A wire network of six cells at flux 3/8 per square

· 1 2 3 ·
4 4 4 3 5
4 4 4 6 6
4 4 · · ·

Equal digits mark the unit squares of one cell, and thin wires follow the cells' outlines. With f = 3/8 flux quanta per square, bound the lowest eigenvalue λ of (−i d/ds − a)², where a is the vector potential along a wire and junctions are Kirchhoff. In a superconductor, λ sets the Little–Parks shift of Tc.

Bounds are rounded outwards (lower ones down, upper ones up). Percentages come from the printed bounds.

From the picture's lower left corner, the junctions are at A(2, 4), B(3, 4), C(1, 3), D(2, 3), E(3, 3), F(4, 3), G(3, 2), H(4, 2), I(5, 2), J(3, 1). A ring of length P whose flux is δ from an integer costs at least (2πδ/P)². Share out each wire's kinetic energy among rings:

cells enclosed | wires | P | flux | level | share | share×level ≥
1 | AC AD CD | 4 | 3/8 | 9π²/256 | 1/6 | 0.0578
2 | AB AD BE DE | 4 | 3/8 | 9π²/256 | 1/6 | 0.0578
5 | FH FI HI | 4 | 3/8 | 9π²/256 | 1/6 | 0.0578
6 | GH GJ HI IJ | 6 | 3/4 | π²/144 | 1/6 | 0.0114
1, 4 | AC AD CJ DE EG GJ | 14 | 27/8 | 9π²/3136 | 1/6 | 0.0047
3, 6 | BE BF EG FH GJ HI IJ | 10 | 3/2 | π²/100 | 1/6 | 0.0164
2, 3, 5 | AB AD BF DE EG FI GH HI | 10 | 3/2 | π²/100 | 1/6 | 0.0164
3, 4, 6 | BE BF CD CJ DE FH HI IJ | 18 | 9/2 | π²/324 | 1/6 | 0.0050
1, 2, 3, 4 | AB AC BF CJ FH GH GJ | 16 | 9/2 | π²/256 | 1/2 | 0.0192
1, 2, 4, 6 | AB AC BE CJ EG GH HI IJ | 18 | 9/2 | π²/324 | 1/6 | 0.0050

No wire's shares may exceed 1 in all, and each wire collects share×level from every ring through it. The phase θ is for later.

wire | cells beside it | ℓ | θ = 2πf∫x dy | share used | cost per probability
AB | 2 | 1 | 0 | 1 | 0.0578 + 0.0164 + 0.0192 + 0.0050 = 0.0984
AC | 1 | 2 | −3π/4 | 1 | 0.0578 + 0.0047 + 0.0192 + 0.0050 = 0.0867
AD | 1, 2 | 1 | −3π/2 | 2/3 | 0.0578 + 0.0578 + 0.0047 + 0.0164 = 0.1367
BE | 2, 3 | 1 | −9π/4 | 2/3 | 0.0578 + 0.0164 + 0.0050 + 0.0050 = 0.0842
BF | 3 | 2 | −3π | 1 | 0.0164 + 0.0164 + 0.0050 + 0.0192 = 0.0570
CD | 1, 4 | 1 | 0 | 1/3 | 0.0578 + 0.0050 = 0.0628
CJ | 4 | 8 | 3π/2 | 1 | 0.0047 + 0.0050 + 0.0192 + 0.0050 = 0.0339
DE | 2, 4 | 1 | 0 | 2/3 | 0.0578 + 0.0047 + 0.0164 + 0.0050 = 0.0839
EG | 3, 4 | 1 | −9π/4 | 2/3 | 0.0047 + 0.0164 + 0.0164 + 0.0050 = 0.0425
FH | 3, 5 | 1 | −3π | 1 | 0.0578 + 0.0164 + 0.0050 + 0.0192 = 0.0984
FI | 5 | 2 | −15π/4 | 1/3 | 0.0578 + 0.0164 = 0.0742
GH | 3, 6 | 1 | 0 | 1 | 0.0114 + 0.0164 + 0.0192 + 0.0050 = 0.0520
GJ | 4, 6 | 1 | −9π/4 | 1 | 0.0114 + 0.0047 + 0.0164 + 0.0192 = 0.0517
HI | 5, 6 | 1 | 0 | 1 | 0.0578 + 0.0114 + 0.0164 + 0.0164 + 0.0050 + 0.0050 = 0.1120
IJ | 6 | 3 | −15π/4 | 2/3 | 0.0114 + 0.0164 + 0.0050 + 0.0050 = 0.0378

The cheapest wire bounds the whole, so λ ≥ 0.0339, set by CJ. From above, London's trial state has constant modulus. If its phase winds (0, 0, 1, 3, 0, 1) times around the cells, its loop currents 2πj obey Kirchhoff's equations, with lengths as resistances and winding − flux as the source:

4j₁ − j₂ − j₄ = −3/8
−j₁ + 4j₂ − j₃ − j₄ = −3/8
−j₂ + 6j₃ − j₄ − j₅ − j₆ = 1 − 3/4
−j₁ − j₂ − j₃ + 12j₄ − j₆ = 3 − 3
−j₃ + 4j₅ − j₆ = −3/8
−j₃ − j₄ − j₅ + 6j₆ = 1 − 3/4

Thus j ≈ (−0.13088, −0.12951, 0.00686, −0.01901, −0.08570, 0.02536), and Σj×(right side) ≈ 0.13784. Times 4π², over the total length 27, this gives λ ≤ 0.2016. The windings (1, 0, 1, 3, 0, 1) give the next-lowest value, 0.2271.

Solving on each wire gives an exact count. The levels below k² number Σ⌊kℓ/π⌋ plus the negative pivots of the Hermitian matrix with diagonal Σ cot kℓ and off-diagonals −Σexp(iθ)/sin kℓ.

Here every kℓ is below π, so only the pivots count.

k | pivots, A to J | count
0.2823 | 8.47, 6.95, 3.70, 6.08, 7.00, 5.97, 8.47, 6.64, 4.01, 0.00037 | 0
0.2824 | 8.47, 6.95, 3.70, 6.08, 6.99, 5.97, 8.47, 6.63, 4.01, −0.0044 | 1

The count gives 0.079693 ≤ λ ≤ 0.079750. The rings reach 43% of that upper bound, and London's exceeds it by 153%.

The three methods at this and other fields:

flux f | rings' bound, best shares | λ | London's bound | windings
1/16 | 0.0179 | 0.0387 to 0.0388 | 0.0401 | (0, 0, 0, 1, 0, 0)
1/8 | 0.0331 | 0.0589 to 0.0590 | 0.0908 | (0, 0, 0, 1, 0, 0)
3/16 | 0.0493 | 0.0846 to 0.0847 | 0.168 | (0, 0, 1, 2, 0, 0)
1/4 | 0.0456 | 0.0816 to 0.0817 | 0.185 | (0, 0, 1, 2, 0, 0)
3/8 | 0.0354 | 0.079693 to 0.079750 | 0.202 | (0, 0, 1, 3, 0, 1)
1/2 | 0.0454 | 0.0764 to 0.0765 | 0.243 | (0, 1, 1, 4, 0, 1)